Ising model on the two-sublattice honeycomb lattice, with J₁, J₂, J₂′, J₃ and J₄

The infinite two-sublattice honeycomb lattice consists of the integer points (x, y) with x − y ≡ 1 (type A) or 2 (type B) mod 3, with metric R² = x² + xy + y². Each site has a spin σ = ±1, and H = Σ J σᵢσⱼ, counting each pair once, with couplings labelled by symmetry class.

class | R² | example | pairs per site
1 | 1 | (1,0) to (0,1), A–B | 3/2
2 | 3 | (1,0) to (0,2), A–A | 3/2
2′ | 3 | (2,0) to (0,1), B–B | 3/2
3 | 4 | (1,0) to (−1,0), A–B | 3/2
4 | 7 | (−2,0) to (0,1), A–B | 3

Bound the ground-state energy per site, E₀, for (J₁, J₂, J₂′, J₃, J₄) = (20, 9, −8, −6, −4) and (4, 1, 2, 1, −2).

With spatial averages C = ⟨σᵢσⱼ⟩, the energy per site is E = (3/2)J₁C₁ + (3/2)J₂C₂ + (3/2)J₂′C₂′ + (3/2)J₃C₃ + 3J₄C₄. An inequality that holds in every state of a small cluster can be averaged over all the cluster's symmetry images. That makes it a linear constraint on these moments in any configuration, periodic or not. Below, a, b, c, … are the values on a cluster's sites, in order, and brackets give the classes of their pairs. Each step adds a constraint that the last optimum violates, and minimizes E again. The steps were picked from a wider search, with the final certificate known.

For (20, 9, −8, −6, −4), E = 30C₁ + (27/2)C₂ − 12C₂′ − 9C₃ − 12C₄. Term by term, E ≥ −153/2 at the moments (C₁, C₂, C₂′, C₃, C₄) = (−1, −1, 1, 1, 1).
On the triangle a (1,0), b (0,1), c (0,2) [ab, bc in class 1; ac in 2], ⟨(a+b+c)²⟩ = 3 + 4C₁ + 2C₂ ≥ 1, as the sum is odd, so L₁ = 1 + 2C₁ + C₂ ≥ 0. It was −2 at the last optimum; now linear programming gives E ≥ −99/2 at (−1, 1, 1, 1, 1).
On the triangle a (−1,0), b (0,1), c (0,2) [bc in 1; ab in 2′; ac in 4], (b+c−a)² ≥ 1 gives L₂ = 1 + C₁ − C₂′ − C₄ ≥ 0. It was −2; now E ≥ −69/2 at (0, −1, 1, 1, 0).
On (−1,0), (1,0), (0,1) [bc in 1; ac in 2′; ab in 3], (b+c−a)² ≥ 1 gives L₃ = 1 + C₁ − C₂′ − C₃ ≥ 0. It was −1, but (0, −1, 0, 1, 1) still reaches −69/2.
On (1,0), (3,1), (0,2) [ac in 2; ab, bc in 4], (a−b+c)² ≥ 1 gives L₄ = 1 + C₂ − 2C₄ ≥ 0. It was −2; now E ≥ −51/2 at (−1, 1, −1, 1, 1).
On a (−1,0), b (1,0), c (0,1), d (−2,2), e (0,2) [bc, ce in 1; be in 2; ac, ad, cd in 2′; ab, de in 3; ae, bd in 4], ⟨(b+c+e−a−d)²⟩ = 5 + 4C₁ + 2C₂ − 2C₂′ − 4C₃ − 4C₄ ≥ 1, so L₅ = 2 + 2C₁ + C₂ − C₂′ − 2C₃ − 2C₄ ≥ 0. It was −2, but (0, −1, 1, 0, 0) still reaches −51/2.
On a (1,0), b (2,0), c (−1,1), d (0,1), e (0,2) [ab, ad, cd, de in 1; ac, ae, ce in 2; bd in 2′; be in 3; bc in 4], ⟨(a−b+c+d+e)²⟩ = 5 + 4C₁ + 6C₂ − 2C₂′ − 2C₃ − 2C₄ ≥ 1, so L₆ = 2 + 2C₁ + 3C₂ − C₂′ − C₃ − C₄ ≥ 0. It was −2; now E ≥ −321/14 at (−3/7, −1/7, 3/7, 1/7, 1/7).
The certificate is E + 321/14 = (99/14)L₁ + (39/7)L₂ + (18/7)L₃ + (18/7)L₅ + (9/7)L₆, in which no term is negative. From above, a search of periodic cells suggests σ = −1 only where 4x − y ≡ 1, 4, 7, 14, 16 mod 21 (14-site √7×√7 cell). Per cell 15 of 21, 12 of 21, 6 of 21, 9 of 21 and 18 of 42 pairs are antiparallel, which matches the optimum, so E₀ = −321/14.
Relative to the ordering energy (a uniformly random configuration’s energy minus this one’s), 321/14, the gap went 234%, 116%, 50%, 50%, 11%, 11%, 0, and dropping one constraint reopens it to 31% (L₁), 37% (L₂), 11% (L₃), 11% (L₅) or 11% (L₆). As C₁ = −3/7 + (4/7)L₁ + (1/14)L₂ + (1/14)L₃ + (1/14)L₅ − (3/14)L₆, any configuration within ε of E₀ has −3/7 − (1/6)ε ≤ C₁ ≤ −3/7 + (8/99)ε.

For (4, 1, 2, 1, −2), E = 6C₁ + (3/2)C₂ + 3C₂′ + (3/2)C₃ − 6C₄. With L₁ to L₆, E ≥ −15 at (−1, 1, −1, −1, 1).
On (2,0), (0,1), (1,3) [ab in 2′; ac, bc in 4], (a+b−c)² ≥ 1 gives L₇ = 1 + C₂′ − 2C₄ ≥ 0. It was −2; now E ≥ −9 at (−1, 1, −1, −1, 0).
On (−1,0), (1,0), (0,2) [bc in 2; ab in 3; ac in 4], (a+b−c)² ≥ 1 gives L₈ = 1 − C₂ + C₃ − C₄ ≥ 0. It was −1; now E ≥ −15/2 at (−1, 1, −1, 0, 0).
On (1,0), (2,0), (0,1) [ab, ac in 1; bc in 2′], (a+b+c)² ≥ 1 gives L₉ = 1 + 2C₁ + C₂′ ≥ 0. It was −2; now E ≥ −7 at (−1/3, −1/3, −1/3, −1, 1/3).
On (0,−1), (1,0), (0,1) [bc in 1; ab in 2; ac in 3], (a+b+c)² ≥ 1 gives L₁₀ = 1 + C₁ + C₂ + C₃ ≥ 0. It was −2/3; now E ≥ −27/4 at (−1/2, 0, 0, −1/2, 1/2).
On a (1,0), b (2,0), c (0,1), d (2,1), e (0,2) [ab, ac, bd, ce in 1; ad, ae, de in 2; bc in 2′; be, cd in 3], ⟨(a+b+c+d+e)²⟩ = 5 + 8C₁ + 6C₂ + 2C₂′ + 4C₃ ≥ 1, so L₁₁ = 2 + 4C₁ + 3C₂ + C₂′ + 2C₃ ≥ 0. It was −1; now E ≥ −123/20 at (−1/2, 1/5, 0, −3/10, 1/2).
On a (1,0), b (2,0), c (0,1), d (2,1), e (3,1), f (0,2), g (1,3), add these lines, whose means follow the arrows:
  ab + ac + bd + cf + de → 5C₁
  af − dg → 0, in class 2
  2bc → 2C₂′
  bf + cd − eg → C₃
  −(ae + bg + cg + ef) → −4C₄
Over 2⁷ states the least sum is −4, so L₁₂ = 4 + 5C₁ + 2C₂′ + C₃ − 4C₄ ≥ 0. It was −4/5; now E ≥ −39/7 at (−3/7, −1/7, −1/7, 1/7, 3/7).
The certificate is E + 39/7 = (1/4)L₄ + (1/14)L₅ + (27/28)L₇ + (11/28)L₁₁ + (6/7)L₁₂. Take σ = −1 only where 4x − y ≡ 1, 2, 4, 8, 11, 14, 16 mod 21 (14-site √7×√7 cell). Per cell 15 of 21, 12 of 21, 12 of 21, 9 of 21 and 12 of 42 pairs are antiparallel, which matches the optimum, so E₀ = −39/7.
Relative to the ordering energy, 39/7, the gap went 169%, 62%, 35%, 26%, 21%, 10%, 0, and dropping one constraint reopens it to 0.96% (L₄), 12% (L₇), 7.7% (L₁₁) or 10% (L₁₂). Dropping just L₅ costs nothing. The simpler choice of σ = −1 only where 4x − y ≡ 1, 2, 4, 8, 11, 13 mod 18 (12-site cell) has moments (−1/3, −1/9, −1/9, −1/9, 4/9), so the certificate's nonzero terms are L₅ = 2/3 and L₁₂ = 2/9, and it lies (1/14)·(2/3) + (6/7)·(2/9) = 5/21 above the lower bound.

The searches whose results were kept took 0.5 s.